Quantum Max Cut on a graph with 10 vertices and 15 edges

On 10 qubits, hᵢⱼ = (1 − SWAPᵢⱼ)/2 projects on a singlet. Bound the top eigenvalue λ of Σ hᵢⱼ over the 15 edges 1–2, 1–10, 2–3, 2–7, 3–4, 3–5, 4–5, 4–10, 5–6, 5–9, 6–7, 7–8, 8–9, 8–10, 9–10.

Bounds are rounded outwards (lower ones down, upper ones up). Percentages come from the printed bounds, and the share of λ that the matching achieves is rounded down.

Any state's score bounds λ from below. A maximum cut, {1,3,5,7,10} | {2,4,6,8,9}, misses 1–10, 3–5, 8–9, and scores 12/2 as a product state. Singlets on the matching 1–2, 3–4, 5–9, 6–7, 8–10 leave 1/4 on the other edges, and score 5 + 10/4 = 7.5.

From above, a star of d edges has Σh ≤ (d+1)/2, so the positive parts of 2⟨h⟩ − 1 form a fractional matching. Its dual, yᵢ + yⱼ ≥ 1 with y = 1/2 on every vertex, gives λ ≤ (15 + 5)/2 = 10.

Squares of Hermitian operators are nonnegative, and expand by h² = h and {hᵢⱼ, hᵢₖ} = (hᵢⱼ + hᵢₖ − hⱼₖ)/2. Images are under (1 6)(2 7)(3 8)(4 9)(5 10).
  (8 − 5(h₁,₂ + h₂,₃) − 2h₂,₇)² = 64 − 37.5(h₁,₂ + h₂,₃) − 18h₂,₇ − 12.5h₁,₃ − 5(h₁,₇ + h₃,₇), weight 4, 2 images
  (3 − 2(h₁,₁₀ + h₄,₁₀))² = 9 − 6(h₁,₁₀ + h₄,₁₀) − 2h₁,₄, weight 25, 2 images
  (3 − 2(h₃,₄ + h₃,₅ + h₄,₅))² = 9 − 6(h₃,₄ + h₃,₅ + h₄,₅), weight 25, 2 images
The weighted sum is ≥ 0, with constant 2×4×64 + 2×25×9 + 2×25×9 = 1412. Dropping non-edges, each coefficient of −h should reach 150:
  1–2, 6–7: 4×37.5 = 150
  1–10, 5–6: 25×6 = 150
  2–3, 7–8: 4×37.5 = 150
  2–7: 2×4×18 = 144, short by 6
  3–4, 8–9: 25×6 = 150
  3–5, 8–10: 25×6 = 150
  4–5, 9–10: 25×6 = 150
  4–10, 5–9: 25×6 = 150
Since h ≤ 1, λ ≤ (1412 + 6)/150 < 9.4534.

Diagonalization certifies 8.2576 ≤ λ ≤ 8.2577. Measured from the lower end, the stars are 21% off and these squares 14%. At level k of a hierarchy, a semidefinite program finds the best sum of squares of degree-k polynomials in Paulis or swaps:
  Pauli level 1 (25 moments): λ ≤ 11.7006, 42% off
  swap level 1 (355 moments): λ ≤ 8.6776, 5.1% off
  Pauli level 2 (355 moments, 0.1 s): λ ≤ 8.4469, 2.3% off
  swap level 1 plus products of two edges (1257 moments, 2 s): λ ≤ 8.2607, 0.038% off

Uncertified ⟨h⟩ at swap level 1 (in brackets, the top eigenstate), for one edge of each symmetry class: 0.65 (0.78) on 1–2, 0.64 (0.41) on 1–10, 0.66 (0.62) on 2–3, 0.57 (0.46) on 2–7, 0.60 (0.48) on 3–4, 0.41 (0.33) on 3–5, 0.46 (0.60) on 4–5, 0.63 (0.68) on 4–10. The relaxation puts 4.048 on the 10 pairs within {1,2,3,4,10}, where a total spin ≥ 1/2 allows (5 − 1)(5 + 3)/8 = 4. That constraint with its symmetry images gives 8.6679, closing 2% of the gap. Summed before rounding, the relaxation puts 3.178 on 1–2, 1–10, 2–3, 3–4, 4–10, whose top eigenvalue is ≈ 3.118. That constraint with its symmetry images gives 8.6611, closing 4% of the gap.

Total spin 5 scores 0. For each lower total spin S, the top eigenvalue, and its bound from swap level 1 with ⟨hS²⟩ = S(S+1)⟨h⟩ imposed:
  S = 4, irrep [9,1], dimension 10 − 1 = 9: x/2 ≈ 2.891, where x⁴ − 14x³ + 68x² − 134x + 90 = 0; bound 2.927
  S = 3, irrep [8,2], dimension 45 − 10 = 35: 5.240; bound 5.507
  S = 2, irrep [7,3], dimension 120 − 45 = 75: 7.267; bound 7.461
  S = 1, irrep [6,4], dimension 210 − 120 = 90: 8.226; bound 8.508
  S = 0, irrep [5,5], dimension 252 − 210 = 42: 8.258; bound 8.606
Only S = 0 and 1 have bounds reaching λ.

By the printed squares alone, the matching achieves 7.5/9.4534 ≥ 79.3% of λ.